Closed-form bounds for a C₂₂H₁₆ hydrocarbon with four hexagons in the Hubbard model

The molecule is C₂₂H₁₆, with the SMILES C=C1C=CC(=CC2=CC=CC=C2)C2=CC3=CC=CC=C3C=C12. Its 22 carbons, numbered in that order, have one π orbital each, and the 25 bonds are 1–2–…–12, 13–14–…–22, 2–22, 5–13, 7–12, 13–22 and 15–20. The Hamiltonian is H = −t Σ hᵢⱼ + U Σ nᵢ↑nᵢ↓, where hᵢⱼ = Σσ (c†ᵢσ cⱼσ + h.c.) hops along a bond. Here t = 1 and U = 2, so energies are in units of t.

We bracket E₀, the lowest energy of this finite lattice model with 22 π electrons, from the bond graph and its spectrum. Working figures are rounded, while bounds come from interval arithmetic.

Bounds are rounded outwards (lower ones down, upper ones up), and working figures to the nearest. Gaps and percentages come from the printed bounds, and a percentage after “at least” is rounded down.

The graph is bipartite, with the 11 atoms 1, 3, 5, 7, 9, 11, 14, 16, 18, 20 and 22 on one sublattice and 11 on the other, so by Lieb's theorem the ground state has spin 0. Its adjacency matrix A has no zero eigenvalues, and the eigenvalues are ±x, where y = x² solves y¹¹ − 25y¹⁰ + 265y⁹ − … − 36 = 0. So x = 2.4783, 2.1735, 2.0369, 1.6318, 1.4580, 1.2768, 1.0846, 1 (twice), 0.5454 and 0.3043. Dropping the repulsion gives E₀ ≥ −2Σx ≥ −29.980.

At half filling the repulsion equals Σ(nᵢ − 1)². Give each atom all of its repulsion and half of each hop. Its d neighbours act as one orbital with hopping √d/2, so that star's lowest energy is 0.5 − √(0.25 + d). With one of degree 1, 14 of degree 2 and seven of degree 3, E₀ ≥ −0.6181 − 14×1.0000 − 7×1.3028 = −23.7377.

Langer and Mattis's bound splits H − 11 by spin, into two copies of Tσ + 0.5Σsᵢ(nᵢσ − ½), where Tσ is one spin's hopping and sᵢ = 2nᵢ,−σ − 1 = ±1 is conserved. With s the diagonal matrix of those signs, each is at least −½tr√(A² + 0.25 − 0.5(As + sA)). Changing sign on one sublattice reverses only the last term, so by concavity it can be dropped:
E₀ ≥ 11 − tr√(A² + 0.25) ≈ 11 − 2(2.5282 + 2.2303 + 2.0974 + 1.7067 + 1.5414 + 1.3712 + 1.1943 + 2×1.1180 + 0.7399 + 0.5853) = −21.4614, and the certified bound is E₀ ≥ −21.462.

For upper bounds, let the two spins fill the negative levels of −A with opposite staggered potentials ±Δ. At Δ = 0.1, with ω = √(x² + Δ²), each eigenvalue ±x contributes −x²/ω to the hopping energy and Δ/ω to the total staggered moment.

x | eigenvalues | ω | x²/ω | Δ/ω
2.4783 | 2 | 2.4803 | 2.4763 | 0.0403
2.1735 | 2 | 2.1758 | 2.1712 | 0.0460
2.0369 | 2 | 2.0394 | 2.0344 | 0.0490
1.6318 | 2 | 1.6349 | 1.6287 | 0.0612
1.4580 | 2 | 1.4614 | 1.4546 | 0.0684
1.2768 | 2 | 1.2807 | 1.2729 | 0.0781
1.0846 | 2 | 1.0892 | 1.0800 | 0.0918
1.0000 | 4 | 1.0050 | 0.9950 | 0.0995
0.5454 | 2 | 0.5545 | 0.5364 | 0.1803
0.3043 | 2 | 0.3203 | 0.2891 | 0.3122

The hopping energy is −29.8672, and the moment per atom is m = 0.10239. Each atom's double occupancy is (1 − mᵢ²)/4, and uneven moments only lower the total, so this spin-density wave's repulsion is at most 11(1 − m²) ≈ 10.8847, and E₀ ≤ −18.982. A self-consistent unrestricted determinant reaches −19.052, with |n↑ − n↓| = 0.61 (1), 0.44 (6), 0.32 (3), 0.30 (4), 0.25 (2), 0.23 (21), 0.22 (5, 14), 0.18 (8, 12), 0.17 (10), 0.15 (19, 22), 0.14 (13, 16), 0.12 (7, 9, 11, 17, 18) and 0.10 (15, 20) on the atoms in brackets.

The free determinant Φ can also be mixed with Σ(nᵢ↑ − ½)(nᵢ↓ − ½)Φ. Φ's bond orders pᵢⱼ = (sign A)ᵢⱼ are 0.783 (1–2), 0.461 (2–3), 0.394 (2–22), 0.794 (3–4), 0.482 (4–5), 0.699 (5–6), 0.412 (5–13), 0.468 (6–7), 0.587 (7–8), 0.685 (8–9), 0.653 (9–10), 0.663 (13–14), 0.517 (13–22), 0.568 (14–15), 0.552 (15–16), 0.506 (15–20), 0.724 (16–17), 0.601 (17–18), 0.723 (18–19), 0.554 (19–20), 0.564 (20–21) and 0.672 (21–22) up to symmetry. Before rounding, they have Σp⁴ = 3.975 over all pairs and Σp³ = 5.911 over bonds. By Wick's theorem the new state has norm² v = (22 + 2×3.975)/16 = 1.872, and lies (29.979 + 2×5.911)/(4v) = 5.582 above Φ. This two-state mixture has about −18.979 + 2.791 − √(2.791² + 4v), and gives E₀ ≤ −20.096.

With the two-state mixture, −21.462 ≤ E₀ ≤ −20.096, a gap of 6.8% of that state's binding energy from separate atoms. A matrix-product state of bond dimension 200 reaches −20.488, so at least 28% of that gap is on the upper side. Redoing the closed-form constructions at other U, with Δ retuned (to 0, the free determinant, for U ≤ 1), gives:

U | E₀ ≥ | ≤ spin-density wave | ≤ two-state mixture | gap to the best of these
0.5 | −27.406 | −27.229 | −27.311 | 0.35%
1 | −25.161 | −24.479 | −24.796 | 1.5%
4 | −16.252 | −11.482 | −11.331 | 42%
8 | −10.531 | −6.107 | 5.517 | 72%
16 | −5.925 | −3.106 | 38.745 | 91%